Seven particles with a Yukawa potential in two dimensions: the lowest level of each permutation symmetry

Seven particles of equal mass move in the two-dimensional continuum at zero total momentum, with H = Σpᵢ²/2m + Σv(rᵢⱼ) over 21 pairs and v(r) = −exp(−0.05r)/r. Units are ħ = m = 1. Functions of their positions are sorted by Young diagrams, from the symmetric [7] to the antisymmetric [1,1,1,1,1,1,1]. Bound the bottom E of the spectrum for each diagram. Which orderings follow?

Bounds are rounded outwards (lower ones down, upper ones up). Gaps come from the printed numbers.

Pairs. At zero total momentum H is the sum over pairs of ap² + v with a = 2/7 (Hall–Post), so an even pair is above that operator's lowest even level, and an odd pair above its lowest odd one (0 if there is none). These are at least −3.451 and −0.341. On average, even pairs outnumber odd ones by the diagram's content, Σ(column − row).
Stars. H is also half the sum, over each choice of a central particle, of the others moving independently around it in ap² + v with a = 1/6 (Lévy-Leblond). They must fill its levels as if each column of the diagram were one kind of fermion. Let Fₙ be the sum of the lowest n states; labels such as 1p count the levels within a partial wave. A column of length n then contributes [(7 − n)Fₙ + nFₙ₋₁]/2. The lowest states are at or above −5.951 (1s), −0.619 (2s), −0.618 (1p ×2) and −0.194 (3s, 2p ×2).
diagram | content | even, odd pairs | pairs: E ≥
[7] | 21 | 21, 0 | −72.48
[6,1] | 14 | 17.5, 3.5 | −61.59
[5,2] | 9 | 15, 6 | −53.82
[5,1,1] | 7 | 14, 7 | −50.71
[4,3] | 6 | 13.5, 7.5 | −49.15
[4,2,1] | 3 | 12, 9 | −44.49
[4,1,1,1] | 0 | 10.5, 10.5 | −39.82
[3,3,1] | 1 | 11, 10 | −41.38
[3,2,2] | −1 | 10, 11 | −38.27
[3,2,1,1] | −3 | 9, 12 | −35.16
[3,1,1,1,1] | −7 | 7, 14 | −28.94
[2,2,2,1] | −6 | 7.5, 13.5 | −30.49
[2,2,1,1,1] | −9 | 6, 15 | −25.83
[2,1,1,1,1,1] | −14 | 3.5, 17.5 | −18.05
[1,1,1,1,1,1,1] | −21 | 0, 21 | −7.17
Stars beat pairs for none of these; for [1,1,1,1,1,1,1] they give 3.5 F₆ ≥ −28.68.

Upper bounds come from one determinant for each column, a product that has exactly that symmetry because the columns fill nested sets of oscillator orbitals, the lowest being exp(−r²/2s), filled in the order x, y, xx, xy, …. With Q quanta, their internal kinetic energy is (Q + 6)/2s, and their potential energy is a sum of Talmi integrals Iₖ, the means of v in the densities r²ᵏ exp(−r²/2s). As v is concave in r², any tangent α + λr² lies above it, and that solvable problem bounds E from the same side (envelope theory). The gap to the best lower bound is relative to the size of the lower bound.
diagram | Q | ⟨V⟩ | s | E ≤ | envelope: E ≤ | gap
[7] | 0 | 21I₀ | 0.052 | −56.68 | −17.33 | 22%
[6,1] | 1 | (35/2)I₀ + (7/2)I₁ | 0.0842 | −40.53 | −12.47 | 34%
[5,2] | 2 | (59/4)I₀ + (11/2)I₁ + (3/4)I₂ | 0.129 | −30.00 | −9.31 | 44%
[5,1,1] | 2 | 14I₀ + 7I₁ | 0.133 | −29.02 | −9.31 | 43%
[4,3] | 3 | (51/4)I₀ + 6I₁ + (9/4)I₂ | 0.187 | −22.99 | −7.14 | 53%
[4,2,1] | 3 | (23/2)I₀ + (17/2)I₁ + I₂ | 0.198 | −21.65 | −7.14 | 51%
[4,1,1,1] | 4 | (81/8)I₀ + 10I₁ − (11/8)I₂ + (9/4)I₃ | 0.272 | −17.38 | −5.60 | 56%
[3,3,1] | 4 | (39/4)I₀ + (17/2)I₁ + (11/4)I₂ | 0.282 | −16.71 | −5.60 | 60%
[3,2,2] | 4 | 9I₀ + 10I₁ + 2I₂ | 0.293 | −16.06 | −5.60 | 58%
[3,2,1,1] | 5 | (131/16)I₀ + (181/16)I₁ − (27/16)I₂ + (51/16)I₃ | 0.382 | −13.38 | −4.46 | 62%
[3,1,1,1,1] | 6 | (25/4)I₀ + (107/8)I₁ − (7/2)I₂ + (39/8)I₃ | 0.532 | −10.29 | −3.60 | 64%
[2,2,2,1] | 6 | 6I₀ + (99/8)I₁ − (3/4)I₂ + (27/8)I₃ | 0.547 | −9.97 | −3.60 | 67%
[2,2,1,1,1] | 7 | (79/16)I₀ + (221/16)I₁ − (63/16)I₂ + (99/16)I₃ | 0.714 | −8.13 | −2.93 | 69%
[2,1,1,1,1,1] | 8 | 3I₀ + 17I₁ − 8I₂ + 9I₃ | 0.982 | −6.17 | −2.40 | 66%
[1,1,1,1,1,1,1] | 11 | (173/8)I₁ − (39/2)I₂ + (207/8)I₃ − (53/4)I₄ + (25/4)I₅ | 2.07 | −3.19 | −1.35 | 56%

What follows. The bounds order 40 of the 105 pairs of diagrams, through chains of these steps: [7] is below [5,2], [5,1,1], [4,3], [4,2,1], [4,1,1,1], [3,3,1], [3,2,2], [3,2,1,1] and [2,2,2,1]; [6,1] is below [4,1,1,1], [3,2,2], [3,2,1,1], [3,1,1,1,1], [2,2,2,1], [2,2,1,1,1] and [2,1,1,1,1,1]; [5,2] and [5,1,1] are below [3,1,1,1,1], [2,2,1,1,1] and [2,1,1,1,1,1]; [4,3] and [4,2,1] are below [2,1,1,1,1,1] and [1,1,1,1,1,1,1]; [4,1,1,1], [3,3,1], [3,2,2], [3,2,1,1], [3,1,1,1,1], [2,2,2,1] and [2,2,1,1,1] are below [1,1,1,1,1,1,1].